A Landau-level droplet of five spin-polarized fermions at L = 18 with V₁ and V₃ repulsion: bounds from smaller clusters

Five spin-polarized fermions in the plane are restricted to one Landau level, with orbitals of angular momentum 0, 1, 2, … and total angular momentum L = 18, which leaves 18 states. A pair of relative angular momentum m (odd) has the energy V_m = 1 at m = 1, 0.25 at m = 3 and 0 beyond. Bound the least interaction energy E.

Bounds are rounded outwards (lower ones down, upper ones up), the certificate's constant down, and the first term of each S(x) up. Gaps come from the printed numbers.

The energy is Σ V_m n_m, where n_m ≥ 0 is the mean number of pairs with that m, so conditions on the n_m bound it from below. The m of the 10 pairs sum to 5/2 times the part of L that isn't in the centre of mass, so Σ m n_m ≤ 5·18/2 = 45, a mean m ≤ 9/2. The optimum, on the convex hull of V_m, is n₃ = 2.5 and n₅ = 7.5, with V₃ = 0.25 and V₅ = 0, so E ≥ 2.5·0.25 + 7.5·0 → 0.62.

The guiding-centre structure factor at wave number √x is a mean square. Averaged over directions, that says S(x) = 2.5 exp(x/2) + Σ n_m L_m(x) ≥ 0, with Laguerre's L_m. With the first term rounded up, that optimum has S(0.7) ≈ 3.55 + 2.5·(−0.422) + 7.5·(−0.573) ≈ −1.8. Imposing it at 19 points up to x = 5 gives 2.03, at n₁ ≈ 1.18, n₃ ≈ 3.43, n₅ ≈ 3.76 and n₉ ≈ 1.64 (rounded afterwards). The rounded certificate is V_m ≥ 0.9311 − 0.0994 m + 0.157 L_m(0.7) + 0.603 L_m(0.8) for m = 1, 3, …, 17, so E ≥ 10·0.9311 − 0.0994·45 − 0.157·3.55 − 0.603·3.73 ≥ 2.03.

Clusters give another bound. Let e_k(M) be the least energy of k particles with angular momentum M. Any k of the five have the same energy per pair as the whole, and a mean internal M ≤ 18(k − 1)/4, so the lower convex hull of e_k over all M ≤ 18 bounds that energy. Only M near the mean are listed, but the hull also takes in the others, bounded by diagonalization or by the hull for k − 1.
k = 3, mean M ≤ 9: for M = 4 to 14, e₃ ≥ 2.4375, 1.7812, 1.0312, 1.0312, 1.0078, 0.3377, 0.3377, 0.3377, 0.0757, 0.0757, 0.0757. The hull rests on M = 9, so E ≥ (10/3)·0.3377 ≥ 1.12.
k = 4, mean M ≤ 27/2: for M = 9 to 18, e₄ ≥ 2.8281, 2.1759, 2.1759, 1.8916, 1.7468, 1.1318, 1.1318, 1.1009, 1.0927, 0.5133. The hull rests on M = 10 and 14, so E ≥ (10/6)·[(1/8)·2.1759 + (7/8)·1.1318] ≥ 2.10.

From above, the best single configuration, in the orbitals 0, 3, 4, 5, 6, has n₁, n₃, …, n₁₅ ≈ 2.63, 3.05, 1.33, 1.34, 1.19, 0.45, 0, 0 and, from all its unrounded n_m, E ≤ 3.40. Diagonalization gives 1.91, 3.51, 2.06, 1.10, 0.78, 0.45, 0.18, 0.02 and E ≤ 2.79.
bound | largest matrix | E ≥ | gap/2.79 | time
pairs | 1 | 0.62 | 78% | –
pairs and S(x) | 1 | 2.03 | 27% | 4 ms
k = 3 | 16 | 1.12 | 60% | 20 ms
k = 4 | 34 | 2.10 | 25% | 20 ms

For L = 15 to 20, the best of these methods, rerun at each L, put E in [3.08, 3.56], [2.75, 3.56], [2.43, 3.42], [2.10, 2.79], [1.82, 2.75], [1.62, 2.27].